The occupation of 4π in carbonyl sulfide from energy bounds alone

Carbonyl sulfide, OCS, is linear, in the order O–C–S along z. It has O–C = 1.16 Å and C–S = 1.57 Å. Ĥ is the Coulomb Hamiltonian of 10 electrons (20 more are frozen) in 9 orbitals: 2π⁴ 9σ² 3π⁴ of Hartree–Fock (RHF) in cc-pVDZ, and the 4 virtual combinations closest to the STO-3G space. Its rounded integrals define a finite-basis problem, not the continuum one. Energies are in mEh, with totals counted from E(RHF) = −510.290 Eh. The Fock levels are 2π −657 (60% on O), 9σ −632 (73% on S), 3π −417 (78% on S), 4π 207 (60% on C), 10σ 384 (51% on S) and 11σ 1003 (53% on C). Percentages are uncertified weights of orbitals on atoms and, below, of vectors in excitations i → a of the RHF determinant (only the largest are listed).

ψ is the lowest of 1386 ¹A₁ states (in C₂v), and A is the occupation of 4π, the number of electrons in that shell. Operators are projected on these states. Enclose ⟨A⟩ in ψ from the concavity of the lowest energy of Ĥ + λA, using a sharp floor under the second level and these trial states, found anew at each λ in fixed orbitals: configuration interaction truncated by excitation rank. Bounds are rounded outwards. Widths are taken from the printed bounds; other table entries, intermediate steps and diagnostics use unrounded values.

As exceptions, the worked example's bounds on ⟨A⟩, its δ, each λ* and ratios quoted in the text come from the printed numbers. The Ritz bound U is rounded up, and Temple's L down.

The RHF value is 0. A's spectrum lies between A₋ = 0 and A₊ = 4. With ψ as a trial state, the lowest ¹A₁ level of Ĥ + λA obeys E₀(λ) ≤ E₀(0) + λ⟨A⟩. So ⟨A⟩ is enclosed by a Ritz bound U ≥ E₀(0) and Temple's L = E − σ²/(β − E) ≤ E₀(±λ), where E and σ are a trial state's mean energy and spread. β is the second level (at λ = 0, 87% 3π → 4π) rounded down, and is proved by an untimed Cholesky factorization after lifting the lowest state. λ is in mEh.

CISDTQ (726 functions) has U = −94.13. At λ = 100, L = −83.562 − 23.720²/(305 + 83.562) ≈ −85.1, so ⟨A⟩ ≥ (−85.01 + 94.13)/100 ≈ 0.09. At λ = −100, L = −109.179 − 33.526²/(81 + 109.179) ≈ −115.09, so ⟨A⟩ ≤ (−94.13 + 115.09)/100 ≈ 0.21.
λ | E | σ | β | L | ⟨A⟩
−500 | −564.34 | 101 | −532 | −882.06 | ≤ 1.58
−200 | −133.39 | 42.3 | −39 | −152.33 | ≤ 0.30
−100 | −109.18 | 33.5 | 81 | −115.09 | ≤ 0.21
−50 | −100.91 | 30.4 | 139 | −104.78 | ≤ 0.22
−20 | −96.70 | 28.8 | 173 | −99.78 | ≤ 0.29
0 | −94.14 | 27.8 | 195 | −96.82 | –
20 | −91.75 | 26.9 | 217 | −94.09 | ≥ 0.00
50 | −88.44 | 25.6 | 251 | −90.38 | ≥ 0.07
100 | −83.56 | 23.7 | 305 | −85.01 | ≥ 0.09
200 | −75.60 | 20.6 | 413 | −76.47 | ≥ 0.08
500 | −59.97 | 14.5 | 622 | −60.29 | ≥ 0.06

Summed over excited states, the uncertified curvature −E₀″(0) is χ = 2×0.173²/684 (70% 2π → 4π) + 2×0.146²/888 (36% 3π² → 4π²) + 2×0.158²/1174 (43% 9σ 3π → 4π 10σ) + 2×0.225²/1243 (31% 2π² → 4π²) + … ≈ 0.000434. If the uncertainty δ = U − L(0) = 2.69 and χ stayed constant, ±λ would give a width of 2δ/λ + χλ, which is least, 0.097, at λ* = √(5.38/0.000434) ≈ 110. Of the actual 0.12, rounding aside, about 58% comes from the errors of L, 38% from curvature and the rest from the error of U. Upper bounds E cannot replace L: doing so at λ = ±2 would claim [0.12326, 0.12412], and miss the true 0.12467.

For each trial space, trying round λ in a range set by λ*, the excitation gap and A's spread, and with the width in units of 0.125, the distance from RHF's 0 to the uncertified true 0.125:
trial | dimension | ms each | δ | λ* | best λ tried | lower | upper | width
RHF | 1 | <0.1 | 710 | 1800 | 1000, −100 | A₋ | A₊ | 32
CISD | 68 | 0.7 | 79 | 600 | 1000, −100 | 0.0 | 1.7 | 14
CISDT | 280 | 4 | 23 | 330 | 500, −100 | 0.05 | 0.58 | 4.2
CISDTQ | 726 | 42 | 2.7 | 110 | ±100 | 0.09 | 0.21 | 0.96
CISDTQ5 | 1128 | 180 | 0.17 | 28 | ±20 | 0.113 | 0.140 | 0.22
CISDTQ56 | 1339 | 370 | 0.0033 | 3.9 | ±5 | 0.1229 | 0.1265 | 0.029

From CISDTQ to CISDTQ56, δ shrinks 820-fold and the width 33-fold. The largest changes of occupation from RHF are 2π −0.067, 9σ −0.019, 3π −0.059, 4π +0.125 and 10σ +0.016 (uncertified).

Varying C–S, with new orbitals but λ kept near its best value above, CISDTQ56 gives:
C–S | RHF value | β − U | δ | λ | lower | upper
1.40 Å | 0 | 329 | 0.0021 | ±5 | 0.1115 | 0.1143
1.57 Å | 0 | 289 | 0.0033 | ±5 | 0.1229 | 0.1265
1.80 Å | 0 | 252 | 0.0063 | ±5 | 0.1299 | 0.1349
2.10 Å | 0 | 230 | 0.025 | ±10 | 0.1284 | 0.1383
2.50 Å | 0 | 134 | 0.24 | ±20 | 0.106 | 0.139

So ⟨A⟩ rises at each step up to 1.80 Å.